Barta's bound for the Heisenberg model on a 6-site fragment of the square lattice

For 6 spins 1/2, H = Σ Sᵢ·Sⱼ over 6 bonds: 1–2, 2–3, 2–5, 3–4, 3–6, 5–6. Bound the lowest energy E with total Sᶻ = 0, and the step from E to the lowest energy with Sᶻ = 1.

Bounds are rounded outwards (lower ones down, upper ones up) unless marked “about”. Errors and the step's range come from the printed bounds.

Rotating the sublattice {1,3,5} by π about z (Marshall) makes every exchange element −1/2, so E ≥ min Hψ/ψ for any ψ > 0 on the 20 configurations with 3 spins down. By Lieb–Mattis the ground state has spin (3 − 3)/2 = 0, so E is its energy. If a counts antiparallel bonds, ψ = 1 has Hψ/ψ = 1.5 − a. As a is at most 6 and averages 6×2×3×3/(6×5) = 18/5, −4.5 ≤ E ≤ −2.100.

Take ψ = tᵃ with t = 1.34. Exchanging an antiparallel bond's spins adds −½t^(the change in a) to the diagonal energy. The worst configuration at each a:
a | configurations | down spins of the worst | Hψ/ψ
6 | 2 | {1,3,5} | −1.5 − ½(3t⁻² + 2t⁻³ + t⁻⁴) ≥ −2.907
4 | 8 | {2,4,5} | −0.5 − ½(t² + 3) ≥ −2.898
3 | 8 | {1,2,3} | −½(t³ + t + 1) ≥ −2.374
2 | 2 | {1,2,5} | 0.5 − ½(t⁴ + t²) ≥ −2.010
So E ≥ −2.907. Raising t worsens the row a = 4, and lowering it a = 6. Numerically, those values of a hold 42% and 46% of the true state's weight.

For comparison, H is the sum of the stars of 1, 2 and 3 bonds around {1,3,5}, with the minima −(1 + 2)/4, −(2 + 2)/4 and −(3 + 2)/4, so E ≥ −0.75 − 1 − 1.25 = −3.

The eigenvector certifies −2.66659 ≤ E ≤ −2.66658. Barta's and Rayleigh's bounds, each optimized, with parameters counted after symmetry and errors relative to that upper end:
  tᵃ (1 parameter): −2.901 (8.8%) and −2.599 (2.5%)
  a factor per bond (4 parameters): −2.736 (2.6%) and −2.654 (0.47%)
  + pairs at distance 2 (6 parameters): −2.66659 (<0.001%) and −2.66658 (<0.001%)
  + all pairs (6 parameters): −2.66659 (<0.001%) and −2.66658 (<0.001%)
Rayleigh's best t is about 1.494, and at its unrounded value Barta's bound is about −3.1.

With 2 spins down, such functions give [−2.253154, −2.253152]. So by them alone the singlet–triplet gap lies between −2.253154 + 2.66658 = 0.413426 and −2.253152 + 2.66659 = 0.413438. That sector's eigenvector certifies [−2.253153, −2.253152], and the two eigenvectors narrow the difference to [0.413427, 0.413438].